Free energy of the spin-½ transverse-field Ising ferromagnet on the simple cubic lattice at T = 3

The infinite simple cubic lattice has a site at each integer (x,y,z). Bonds join sites that differ by (1,0,0), (0,1,0) or (0,0,1). Each site has Pauli matrices X, Y, Z, and H is the sum of −XᵢXⱼ over bonds and −2 Zᵢ over sites. Bound f = −T ln tr e^(−H/T) per site.

Bounds are rounded outwards (lower ones down, upper ones up). Gaps and their scale Δ come from the printed numbers, and Δ is rounded up.

Cover the lattice with copies of a tile of N sites. The product of their Gibbs states gives Nf ≤ −T ln tr e^(−H_tile/T) + ⟨cut bonds⟩ (Gibbs–Bogoliubov). For a lower bound, put bonds related by H's symmetries in one class, and divide each coupling in the tile by the share of its class that the tiles keep. H is then the mean of that tiling's symmetric images, and as f is concave in H, Nf is at least the scaled tile's free energy.

The tile 1 = (0,0,0), 2 = (0,0,1), repeated by (1,0,0), (0,1,0) and (0,0,2), has these levels.
even number of ↓: on ↑↑, ↓↓, [−4, −1; −1, 4] gives −√17, √17
odd number of ↓: on ↑↓, ↓↑, [0, −1; −1, 0] gives −1, 1
The trace is e^(1.37437) + e^(1/3) + e^(−1/3) + e^(−1.3744) ≈ 6.3177, and the cut bonds average zero, so f ≤ −2.7650. Scaling 1–2 by 6 makes the trace e^(2.4037) + e^(2) + e^(−2) + e^(−2.40) ≈ 18.679, so f ≥ −4.3911.

The tile 1 = (0,0,−1), 2 = (0,0,0), 3 = (0,0,1), repeated by (1,0,0), (0,1,0) and (0,0,3), has these levels.
even number of ↓: on ↑↑↑, ↑↓↓, ↓↑↓, ↓↓↑, [−6, −1, 0, −1; −1, 2, −1, 0; 0, −1, 2, −1; −1, 0, −1, 2] gives −6.250, 0.727, 2, 3.523
odd number of ↓: on ↑↑↓, ↑↓↑, ↓↑↑, ↓↓↓, [−2, −1, 0, −1; −1, −2, −1, 0; 0, −1, −2, −1; −1, 0, −1, 6] gives −3.523, −2, −0.727, 6.250
With them unrounded, the trace is e^(2.08) + e^(1.17) + e^(2/3) + e^(0.24) + e^(−0.24) + … ≈ 16.22, so f ≤ −2.7862. Scaling 1–2, 2–3 by 9/2 makes the trace e^(3.474) + e^(3.259) + e^(2/3) + e^(0.45) + e^(−0.45) + … ≈ 63.01, so f ≥ −4.1433.

The tile 1 = (0,−1,−1), 2 = (0,0,−1), 3 = (0,−1,0), 4 = (0,0,0), repeated by (1,0,0), (0,2,0) and (0,0,2), has these levels.
even number of ↓: the characteristic polynomial has the factor E⁴ − 80E² + 512, and the levels are −8.543, −2.649, 0 (×4), 2.649, 8.543
odd number of ↓: −2 − 2√5, −4 (×2), 2 − 2√5, −2 + 2√5, 4 (×2), 2 + 2√5
With them unrounded, the trace is e^(2.85) + e^(2.16) + 2e^(4/3) + e^(0.88) + e^(0.82) + … ≈ 43.735, so f ≤ −2.8336. Scaling 1–2, 1–3, 2–4, 3–4 by 3 makes the trace e^(4.51) + e^(4.40) + e^(1.67) + 2e^(4/3) + e^(0.40) + … ≈ 192.19, so f ≥ −3.9439.

These are the bounds from the most compact tiles found, with times that leave out that search.
N | bonds kept | f ≥ | f ≤ | time
2 | 1 of 6 | −4.3911 | −2.7650 | 0.01 s
3 | 2 of 9 | −4.1433 | −2.7862 | <0.01 s
4 | 4 of 12 | −3.9439 | −2.8336 | 0.01 s
6 | 7 of 18 | −3.8210 | −2.8569 | 0.02 s
7 | 9 of 21 | −3.7677 | −2.8747 | 0.03 s
8 | 12 of 24 | −3.7027 | −2.9108 | 0.03 s

Now order the sites by z, then y, then x. Give each a shield, a few earlier sites, and let h be its bonds to earlier sites plus its field. By strong subadditivity, f is at least the mean over sites of ⟨h⟩ − T[S(site and shield) − S(shield)]. Each term alone is at least −T ln λmax(R), where R is e^(−h/T) traced over the site.
(0,0,0) has the earlier neighbours (−1,0,0), (0,−1,0), (0,0,−1), and R has eigenvalues 2.582 (×6), 3.627 (×2). Its shield then grows by (1,−1,0), (0,1,−1).
So −3 ln(3.627) gives f ≥ −3.87. The Markov entropy decomposition instead minimizes that mean over density matrices that agree wherever their images under H's symmetries overlap, with shields grown to k sites. Its gap to the best tiling's f ≤ −2.9108 is given relative to Δ = 1.41, the most that the best lower bound lets f lie below −T ln 2.
k | unknown averages | f ≥ | gap/Δ | time
3 | 24 | −3.7099 | 57% | 0.1 s
4 | 184 | −3.4945 | 41% | 1 s
5 | 766 | −3.4860 | 41% | 12 s

These are some uncertified averages in the density matrices that attain those bounds, with a dash where none of them holds the sites.
average | k = 3 | k = 4 | k = 5
⟨XX⟩ on (0,0,0), (1,0,0) | 0.667 | 0.679 | 0.682
⟨Z⟩ on (0,0,0) | 0.333 | 0.368 | 0.364
⟨XX⟩ on (0,0,0), (1,−1,0) | 0.890 | 0.693 | 0.689
⟨XX⟩ on (−1,0,0), (1,−1,0) | – | 0.795 | 0.794
⟨XX⟩ on (0,0,−1), (1,−1,0) | – | 0.795 | 0.794

With translations as the only lattice symmetry, k = 4 gives −3.5896. For comparison, the high-temperature series −T ln 2 − (7/2)T⁻¹ + (31/12)T⁻³ is no bound. It is set beside the bounds on f here.
T | k = 4 ≥ | tiles ≤ | series
12 | −8.632 | −8.545 | −8.608
6 | −4.831 | −4.605 | −4.730
3 | −3.495 | −2.910 | −3.150
3/2 | −3.338 | −2.383 | −2.608
3/4 | −3.337 | −2.278 | 0.937